A two-dimensional exciton on an ionized acceptor in a trap: a lower bound from the local energy, built term by term

Particles 1 and 2 move in the xy plane with masses 1 and 1 and charges −1 and 1, around a fixed particle 3 of charge −1. The distances of 1 and 2 from 3 are a and b, and from each other u. Throughout, ∇² stands for Σ∇ᵢ²/mᵢ and ∇f·∇g for Σ∇ᵢf·∇ᵢg/mᵢ, summed over the moving particles. Harmonic traps of frequencies 6 and 15 pull 1 and 2 towards 3. E is the ground-state energy. In units with ħ = 1, in which the Coulomb energy of unit charges at unit distance is 1,
  H = −∇²/2 + V, with V = 1/a − 1/b − 1/u + 18a² + 225b²/2.
A large variational calculation gives E ≈ 13.5731 (computed). The task is to prove a lower bound without a basis set.

The configurations are |a − b| ≤ u ≤ a + b. The cosines of the triangle's angles at 1, 2 and 3 are c₁ = (a² + u² − b²)/(2au), c₂ = (b² + u² − a²)/(2bu) and c = (a² + b² − u²)/(2ab). The lowest state is unique and has no nodes, so it is a function of a, b and u. With Δ = ∇²,
  |∇a|² = 1, |∇b|² = 1, |∇u|² = 2, ∇a·∇b = 0, ∇a·∇u = c₁, ∇b·∇u = c₂, Δa = 1/a, Δb = 1/b, Δu = 2/u.

The local energy of φ = exp(−S) is
  W = Hφ/φ = V + ΔS/2 − |∇S|²/2.
For any state ψ of this form, integration by parts gives ⟨ψ|H − W|ψ⟩ = ∫|∇ψ − ψ∇φ/φ|²/2 ≥ 0, so E ≥ inf W (Barta's inequality). Here S must be finite inside the region. It may have cusps, but no kink across a surface, which would add a delta function to W. W is concave in the coefficients of S, so optimizing them is a convex problem with one constraint for each configuration, and only a few constraints are active. Adding a multiple of f to S changes W at the rate Δf/2 − ∇S·∇f. It can raise the best bound by at most its coefficient times the sum of these rates, weighted by the active constraints' Lagrange multipliers. Limits are for ε → 0⁺. Where W diverges, the constraint is that its leading coefficient is not negative, and the rates are those of that coefficient. The rates use the printed coefficients. Multipliers and optimized values are only computed. The multipliers add up to 1, apart from those where W diverges, and negligible ones are left out. “Proved” means that W ≥ the bound, with its denominators cleared, was verified rigorously for all configurations by Bernstein subdivision. Proved bounds are rounded down, and the gaps and their percentages come from the bounds and E as printed.

Start with S = αa + βb + γu + δa² + ηb², for which
  W = (α + 2)/(2a) + (β − 2)/(2b) + (γ − 1)/u − γ² + 2δ + 2η + 18a² + 225b²/2 − (α + 2δa)²/2 − (β + 2ηb)²/2 − γc₁(α + 2δa) − γc₂(β + 2ηb).
With η = 4.7, δ = 3, γ = 1, β = 2 and α = −1.3, E ≥ 9.5 is proved, which leaves a gap of 4.1 to the computed E.
At the optimum, the active constraints are:
  (1) a = 0.405, b = 0.204, u = 0.609 (in line on opposite sides of 3): multiplier 0.84
  (2) a = 0.15, b = 0.2, u = 0.05 (in line on the same side of 3): multiplier 0.16
  (3) a = 1 + ε, b = ε, u = 1 (particle 2 at 3, in line on the same side of 3): εW → β/2 − 1, multiplier 4.9
  (4) a = 0.2, b = 0.2 + ε, u = ε (particles 1 and 2 together): εW → γ − 1, multiplier 2.4
  (5) a = 1/ε + ε, b = ε, u = 1/ε (particle 2 at 3, particle 1 far away, in line on the same side of 3): ε²W → 18 − 2δ², multiplier 0.053

Each new term comes from a scan of simple ones, with constants sized from the variational wave function. Every candidate in turn is added, with all the coefficients roughly optimized, and one is picked by how much of the gap it closes, with a penalty for a long Δf. The other candidates shown are sampled afterwards, favouring those that gain, but leaving out any that beat it or nearly tie. Pairs of the candidates shown are tried too, though some may be skipped. A pair is kept only if it looks clearly better than those tried that include the term picked and have no tiny coefficient. The search also tries dropping a term that it added earlier, or changing any constant in it. These tries are reported only when they are adopted.

Round 1. About 180 candidates are tried for a term ζf, including these:
  f = ln(0.3 + b² + u²), Δf = 40(9 + 10a² + 10b²)/(3 + 10b² + 10u²)².
  f = ab/(a + b + u), Δf = (a⁴ − 2a³b + a³u − 2ab³ + b⁴ + b³u)/(abu(a + b + u)²).
  f = ln(1 + u), Δf = 2/(u(1 + u)) − 2/(1 + u)².
  f = a²/(3 + a + b + u), Δf = 4/(3 + a + b + u) − a²/(b(3 + a + b + u)²) − 2a²/(u(3 + a + b + u)²) − a(5 + 4c₁)/(3 + a + b + u)² + 4a²(2 + c₁ + c₂)/(3 + a + b + u)³.
  f = bu/(a + b + u), Δf = −(a⁴ − 2a²b² + 2a²bu − 2a²u² − 2ab³ − au³ − b⁴ + 2b³u)/(abu(a + b + u)²).
  f = a²/(0.3 + a + b + u), Δf = 4/(0.3 + a + b + u) − a²/(b(0.3 + a + b + u)²) − 2a²/(u(0.3 + a + b + u)²) − a(5 + 4c₁)/(0.3 + a + b + u)² + 4a²(2 + c₁ + c₂)/(0.3 + a + b + u)³.
  f = (a − b)²/(0.1 + u)², Δf = 2(a − b)/(a(0.1 + u)²) − 2(a − b)/(b(0.1 + u)²) + 4/(0.1 + u)² − 4(a − b)²/(u(0.1 + u)³) + 8(a − b)(c₂ − c₁)/(0.1 + u)³ + 12(a − b)²/(0.1 + u)⁴.
With all the coefficients optimized again:
  f | rates at (1), (2), (3), (4), (5) | weighted sum | best ζ | bound
  ln(0.3 + b² + u²) | −11, 8.9, 0, 0, 0 | −7.8 | −0.37 | 11.3
  ab/(a + b + u) | −0.94, −1.5, 0.25, −0.25, 0 | −0.40 | −0.62 | 9.6
  ln(1 + u) | −3.7, 12, 0, 1, 0 | 1.2 | 2.4 | 10.9
  a²/(3 + a + b + u) | 0.072, 0.68, −0.02, −0.0035, 0 | 0.063 | no gain (meaning under about 1% of what is left to gain)
  bu/(a + b + u) | −1.4, 5.6, 0.25, 0.5, 0 | 2.1 | 0.24 | 10.0
  a²/(0.3 + a + b + u) | 0.48, 3.0, −0.095, −0.082, 0 | 0.22 | no gain
  (a − b)²/(0.1 + u)² | 7.4, −52, −0.83, 0, 0 | −6.2 | no gain
Keep ln(0.3 + b² + u²), so that S = αa + βb + γu + δa² + ηb² + ζ ln(0.3 + b² + u²).
With ζ = −0.37, η = 5.6, δ = 2.7, γ = 1.15, β = 2 and α = −0.4, E ≥ 11.1 is proved, which leaves a gap of 2.5.
At the optimum, the active constraints are:
  (1) a = 0.73, b = 0.3, u = 1.03 (in line on opposite sides of 3): multiplier 0.28
  (2) a = 0.196, b = 0.263, u = 0.067 (in line on the same side of 3): multiplier 0.27
  (3) a = 0.255, b = 0.139, u = 0.254 (74° apart as seen from 3): multiplier 0.23
  (4) a = 0.238, b = 0.042, u = 0.28 (in line on opposite sides of 3): multiplier 0.22
  (5) a = 0.2 + ε, b = ε, u = 0.2 (particle 2 at 3, in line on the same side of 3): εW → β/2 − 1, multiplier 0.12

Round 2. About 180 candidates are tried for a term κf, including these:
  f = b²/(0.3 + a + b + u), Δf = 4/(0.3 + a + b + u) − b²/(a(0.3 + a + b + u)²) − 2b²/(u(0.3 + a + b + u)²) − b(5 + 4c₂)/(0.3 + a + b + u)² + 4b²(2 + c₁ + c₂)/(0.3 + a + b + u)³.
  f = ln(0.2 + a² + b² + u²), Δf = 20(4 + 15a² + 15b²)/(1 + 5a² + 5b² + 5u²)².
  f = au, Δf = 2a/u + u/a + 2c₁.
  f = bu/(0.3 + a + b + u), Δf = 2b/(u(0.3 + a + b + u)) + u/(b(0.3 + a + b + u)) + 2c₂/(0.3 + a + b + u) − bu/(a(0.3 + a + b + u)²) − 2b(3 + c₁ + c₂)/(0.3 + a + b + u)² − u(3 + 2c₂)/(0.3 + a + b + u)² + 4bu(2 + c₁ + c₂)/(0.3 + a + b + u)³.
  f = b²/(1 + a + b + u), Δf = 4/(1 + a + b + u) − b²/(a(1 + a + b + u)²) − 2b²/(u(1 + a + b + u)²) − b(5 + 4c₂)/(1 + a + b + u)² + 4b²(2 + c₁ + c₂)/(1 + a + b + u)³.
With all the coefficients optimized again:
  f | rates at (1), (2), (3), (4), (5) | weighted sum | best κ | bound
  b²/(0.3 + a + b + u) | −0.53, −3.0, 0.81, 1.8, 0 | −0.38 | −0.71 | 11.41
  ln(0.2 + a² + b² + u²) | −15, 12, 7.9, 6.9, 0 | 2.4 | 0.34 | 11.77
  au | −9.2, 0.98, 1.2, 0.95, 0 | −1.8 | no gain
  bu/(0.3 + a + b + u) | −2.0, 2.8, −0.19, 3.0, 0.14 | 0.83 | no gain
  b²/(1 + a + b + u) | −0.433, −1.19, 0.516, 1.05, 0 | −0.093 | −0.98 | 11.30
Keep ln(0.2 + a² + b² + u²), so that S = αa + βb + γu + δa² + ηb² + ζ ln(0.3 + b² + u²) + κ ln(0.2 + a² + b² + u²).
With κ = 0.34, ζ = −0.7, η = 5.9, δ = 2.96, γ = 1.12, β = 2 and α = −1, E ≥ 11.73 is proved, which leaves a gap of 1.8.
At the optimum, the active constraints are:
  (1) a = 0.277, b = 0.133, u = 0.41 (in line on opposite sides of 3): multiplier 0.49
  (2) a = 0.224, b = 0.303, u = 0.079 (in line on the same side of 3): multiplier 0.26
  (3) a = 0.45, b = 0.16, u = 0.29 (in line on the same side of 3): multiplier 0.1
  (4) a = 0.41, b = 0.16, u = 0.29 (33° apart as seen from 3): multiplier 0.09
  (5) a = 1.3, b = 0.39, u = 1.69 (in line on opposite sides of 3): multiplier 0.06
  (6) a = 0.2 + ε, b = ε, u = 0.2 (particle 2 at 3, in line on the same side of 3): εW → β/2 − 1, multiplier 3.2

Round 3. About 180 candidates are tried for a term νf, including these:
  f = b²/(a + u), Δf = 4/(a + u) − b²/(a(a + u)²) − 2b²/(u(a + u)²) − 4bc₂/(a + u)² + 2b²(3 + 2c₁)/(a + u)³.
  f = au/(0.3 + a + b + u), Δf = 2a/(u(0.3 + a + b + u)) + u/(a(0.3 + a + b + u)) + 2c₁/(0.3 + a + b + u) − 2a(3 + c₁ + c₂)/(0.3 + a + b + u)² − au/(b(0.3 + a + b + u)²) − u(3 + 2c₁)/(0.3 + a + b + u)² + 4au(2 + c₁ + c₂)/(0.3 + a + b + u)³.
  f = (a − b)²/(1 + u), Δf = 2(a − b)/(a(1 + u)) − 2(a − b)/(b(1 + u)) + 4/(1 + u) − 2(a − b)²/(u(1 + u)²) + 4(a − b)(c₂ − c₁)/(1 + u)² + 4(a − b)²/(1 + u)³.
  f = (a − b)²/(0.1 + u), Δf = 2(a − b)/(a(0.1 + u)) − 2(a − b)/(b(0.1 + u)) + 4/(0.1 + u) − 2(a − b)²/(u(0.1 + u)²) + 4(a − b)(c₂ − c₁)/(0.1 + u)² + 4(a − b)²/(0.1 + u)³.
  f = a²/(0.2 + b + u)², Δf = 4/(0.2 + b + u)² − 2a²/(b(0.2 + b + u)³) − 4a²/(u(0.2 + b + u)³) − 8ac₁/(0.2 + b + u)³ + 6a²(3 + 2c₂)/(0.2 + b + u)⁴.
  f = (b − u)²/(2 + b + u), Δf = 2(b − u)/(b(2 + b + u)) − 4(b − u)/(u(2 + b + u)) + 2(3 − 2c₂)/(2 + b + u) − (b − u)²/(b(2 + b + u)²) − 2(b − u)²/(u(2 + b + u)²) + 4(b − u)/(2 + b + u)² + 2(3 + 2c₂)(b − u)²/(2 + b + u)³.
With all the coefficients optimized again:
  f | rates at (1), (2), (3), (4), (5), (6) | weighted sum | best ν | bound
  b²/(a + u) | 1.2, −18, 2.2, 2.1, −0.89, 0 | −3.7 | −0.11 | 12.08
  au/(0.3 + a + b + u) | −0.40, 0.13, 0.90, 0.56, −3.9, −0.041 | −0.39 | −0.35 | 11.81
  (a − b)²/(1 + u) | 1.5, 0.55, −0.043, 0.57, 1.6, −0.17 | 0.48 | no gain
  (a − b)²/(0.1 + u) | 4.7, −3.8, −4.3, −0.62, 3.7, −0.67 | −1.1 | no gain
  a²/(0.2 + b + u)² | 4.3, 16, −9.9, −4.1, 2.8, −0.63 | 3.1 | 0.062 | 11.85
  (b − u)²/(2 + b + u) | −0.26, −1.5, 2.4, 2.0, −3.0, −0.095 | −0.58 | no gain
Keep b²/(a + u), so that S = αa + βb + γu + δa² + ηb² + ζ ln(0.3 + b² + u²) + κ ln(0.2 + a² + b² + u²) + νb²/(a + u).
With ν = −0.11, κ = 0.3, ζ = −0.6, η = 6.1, δ = 3, γ = 0.98, β = 2 and α = −1.1, E ≥ 12.03 is proved, which leaves a gap of 1.5.
At the optimum, the active constraints are:
  (1) a = 0.304, b = 0.187, u = 0.277 (64° apart as seen from 3): multiplier 0.63
  (2) a = 0.276, b = 0.225, u = 0.501 (in line on opposite sides of 3): multiplier 0.29
  (3) a = 0.238, b = 0.304, u = 0.066 (in line on the same side of 3): multiplier 0.05
  (4) a = 1.76, b = 0.434, u = 2.194 (in line on opposite sides of 3): multiplier 0.03
  (5) a = 0.2 + ε, b = ε, u = 0.2 (particle 2 at 3, in line on the same side of 3): εW → β/2 − 1, multiplier 4
  (6) a = 1.22ε, b = ε, u = 0.22ε (both at 3, in line on the same side of 3): the coefficient of 1/ε in W, multiplier 0.19
  (7) a = 1/ε + ε, b = ε, u = 1/ε (particle 2 at 3, particle 1 far away, in line on the same side of 3): ε²W → 18 − 2δ², multiplier 0.0045

Round 4. About 180 candidates are tried for a term τf, including these:
  f = ln(0.5 + a² + b² + u²), Δf = 16(2 + 3a² + 3b²)/(1 + 2a² + 2b² + 2u²)².
  f = ln(0.5 + a² + b²), Δf = 8/(0.5 + a² + b²) − 4a²/(0.5 + a² + b²)² − 4b²/(0.5 + a² + b²)².
  f = b/(0.3 + a + u), Δf = 1/(b(0.3 + a + u)) − b/(a(0.3 + a + u)²) − 2b/(u(0.3 + a + u)²) − 2c₂/(0.3 + a + u)² + 2b(3 + 2c₁)/(0.3 + a + u)³.
  f = ab/(0.3 + a + b + u), Δf = a/(b(0.3 + a + b + u)) + b/(a(0.3 + a + b + u)) − a(3 + 2c₂)/(0.3 + a + b + u)² − 2ab/(u(0.3 + a + b + u)²) − b(3 + 2c₁)/(0.3 + a + b + u)² + 4ab(2 + c₁ + c₂)/(0.3 + a + b + u)³.
  f = bu/(a + b + u).
With all the coefficients optimized again:
  f | best τ | bound
  ln(0.5 + a² + b² + u²) | 0.35 | 12.22
  ln(0.5 + a² + b²) | 0.42 | 12.35
  b/(0.3 + a + u) | no gain
  ab/(0.3 + a + b + u) | no gain
  bu/(a + b + u) | 0.36 | 12.15
Keep ln(0.5 + a² + b²), so that S = αa + βb + γu + δa² + ηb² + ζ ln(0.3 + b² + u²) + κ ln(0.2 + a² + b² + u²) + νb²/(a + u) + τ ln(0.5 + a² + b²).
With τ = 0.4, ν = −0.13, κ = 0.26, ζ = −0.57, η = 5.4, δ = 3, γ = 1.014, β = 2 and α = −1.47, E ≥ 12.28 is proved, which leaves a gap of 1.3.
At the optimum, the active constraints are:
  (1) a = 0.42, b = 0.17, u = 0.29 (32° apart as seen from 3): multiplier 0.34
  (2) a = 0.172, b = 0.255, u = 0.135 (29° apart as seen from 3): multiplier 0.26
  (3) a = 0.26, b = 0.2, u = 0.46 (in line on opposite sides of 3): multiplier 0.23
  (4) a = 0.77, b = 0.27, u = 1.04 (in line on opposite sides of 3): multiplier 0.17
  (5) a = 0.2 + ε, b = ε, u = 0.2 (particle 2 at 3, in line on the same side of 3): εW → β/2 − 1, multiplier 3.8
  (6) a = 1.4ε, b = ε, u = 0.4ε (both at 3, in line on the same side of 3): εW → 5α/14 + β/2 + 5γ/2 + 8695ν/5103 − 39/14, multiplier 0.34

Round 5. About 180 candidates are tried for a term ξf, including these:
  f = b²/(0.3 + a + b + u).
  f = b²/(0.5 + b), Δf = 4/(0.5 + b) − 5b/(0.5 + b)² + 2b²/(0.5 + b)³.
  f = (u − a)²/(1 + a + u)³, Δf = −2(u − a)/(a(1 + a + u)³) + 4(u − a)/(u(1 + a + u)³) + 2(3 − 2c₁)/(1 + a + u)³ − 3(u − a)²/(a(1 + a + u)⁴) − 6(u − a)²/(u(1 + a + u)⁴) − 12(u − a)/(1 + a + u)⁴ + 12(3 + 2c₁)(u − a)²/(1 + a + u)⁵.
  f = ln(0.2 + b²), Δf = 20/(1 + 5b²)².
With all the coefficients optimized again:
  f | rates at (1), (2), (3), (4), (5), (6) | weighted sum | best ξ | bound
  b²/(0.3 + a + b + u) | 0.70, −1.7, −0.11, −0.33, 0, 0 | −0.29 | −0.80 | 12.50
  b²/(0.5 + b) | 0.66, −1.3, −0.34, −1.5, 0, 0 | −0.45 | −1.5 | 12.56
  (u − a)²/(1 + a + u)³ | 0.12, 1.8, −0.17, −0.048, 0, 0 | 0.46 | 0.29 | 12.46
  ln(0.2 + b²) | 2.7, −4.4, −0.84, −5.3, 0, 0 | −1.3 | −0.28 | 12.59
Keep ln(0.2 + b²), so that S = αa + βb + γu + δa² + ηb² + ζ ln(0.3 + b² + u²) + κ ln(0.2 + a² + b² + u²) + νb²/(a + u) + τ ln(0.5 + a² + b²) + ξ ln(0.2 + b²).
With ξ = −0.27, τ = 0.6, ν = −0.12, κ = 0.2, ζ = −0.51, η = 6.13, δ = 2.87, γ = 1.01, β = 2 and α = −1.49, E ≥ 12.56 is proved, which leaves a gap of 1.0.
At the optimum, the active constraints are:
  (1) a = 0.431, b = 0.142, u = 0.313 (28° apart as seen from 3): multiplier 0.29
  (2) a = 0.166, b = 0.262, u = 0.128 (23° apart as seen from 3): multiplier 0.24
  (3) a = 0.285, b = 0.065, u = 0.35 (in line on opposite sides of 3): multiplier 0.21
  (4) a = 0.71, b = 0.24, u = 0.95 (in line on opposite sides of 3): multiplier 0.2
  (5) a = 0.35, b = 0.51, u = 0.86 (in line on opposite sides of 3): multiplier 0.06
  (6) a = 0.2 + ε, b = ε, u = 0.2 (particle 2 at 3, in line on the same side of 3): εW → β/2 − 1, multiplier 0.99
  (7) a = 1.46ε, b = ε, u = 0.46ε (both at 3, in line on the same side of 3): the coefficient of 1/ε in W, multiplier 0.58

Round 6. About 170 candidates are tried for a term θf, including these:
  f = b²/(0.3 + a + u)², Δf = 4/(0.3 + a + u)² − 2b²/(a(0.3 + a + u)³) − 4b²/(u(0.3 + a + u)³) − 8bc₂/(0.3 + a + u)³ + 6b²(3 + 2c₁)/(0.3 + a + u)⁴.
  f = (u − a)²/(1 + a + u), Δf = −2(u − a)/(a(1 + a + u)) + 4(u − a)/(u(1 + a + u)) + 2(3 − 2c₁)/(1 + a + u) − (u − a)²/(a(1 + a + u)²) − 2(u − a)²/(u(1 + a + u)²) − 4(u − a)/(1 + a + u)² + 2(3 + 2c₁)(u − a)²/(1 + a + u)³.
  f = u/(0.2 + a + b), Δf = 2/(u(0.2 + a + b)) − 2(c₁ + c₂)/(0.2 + a + b)² − u/(a(0.2 + a + b)²) − u/(b(0.2 + a + b)²) + 4u/(0.2 + a + b)³.
  f = (u − a)²/(0.3 + a + u), Δf = −2(u − a)/(a(0.3 + a + u)) + 4(u − a)/(u(0.3 + a + u)) + 2(3 − 2c₁)/(0.3 + a + u) − (u − a)²/(a(0.3 + a + u)²) − 2(u − a)²/(u(0.3 + a + u)²) − 4(u − a)/(0.3 + a + u)² + 2(3 + 2c₁)(u − a)²/(0.3 + a + u)³.
With all the coefficients optimized again:
  f | best θ | bound
  b²/(0.3 + a + u)² | −0.18 | 12.71
  (u − a)²/(1 + a + u) | 0.052 | 12.62
  u/(0.2 + a + b) | 0.064 | 12.77
  (u − a)²/(0.3 + a + u) | 0.049 | 12.66
Keep u/(0.2 + a + b), so that S = αa + βb + γu + δa² + ηb² + ζ ln(0.3 + b² + u²) + κ ln(0.2 + a² + b² + u²) + νb²/(a + u) + τ ln(0.5 + a² + b²) + ξ ln(0.2 + b²) + θu/(0.2 + a + b).
With θ = 0.06, ξ = −0.3, τ = 0.7, ν = −0.2, κ = 0.2, ζ = −0.45, η = 6.1, δ = 2.9, γ = 0.8, β = 2.08 and α = −1.57, E ≥ 12.68 is proved, which leaves a gap of 0.89.

In all, S = −1.57a + 2.08b + 0.8u + 2.9a² + 6.1b² − 0.45 ln(0.3 + b² + u²) + 0.2 ln(0.2 + a² + b² + u²) − 0.2b²/(a + u) + 0.7 ln(0.5 + a² + b²) − 0.3 ln(0.2 + b²) + 0.06u/(0.2 + a + b)
gives E ≥ 12.68. The gap is 22% of the first one. Optimized, all the terms give 12.77, and leaving out one that was added earlier would give:
  without ln(0.3 + b² + u²): 11.3
  without ln(0.2 + a² + b² + u²): 12.23
  without b²/(a + u): 12.11
  without ln(0.5 + a² + b²): 12.17
  without ln(0.2 + b²): 12.41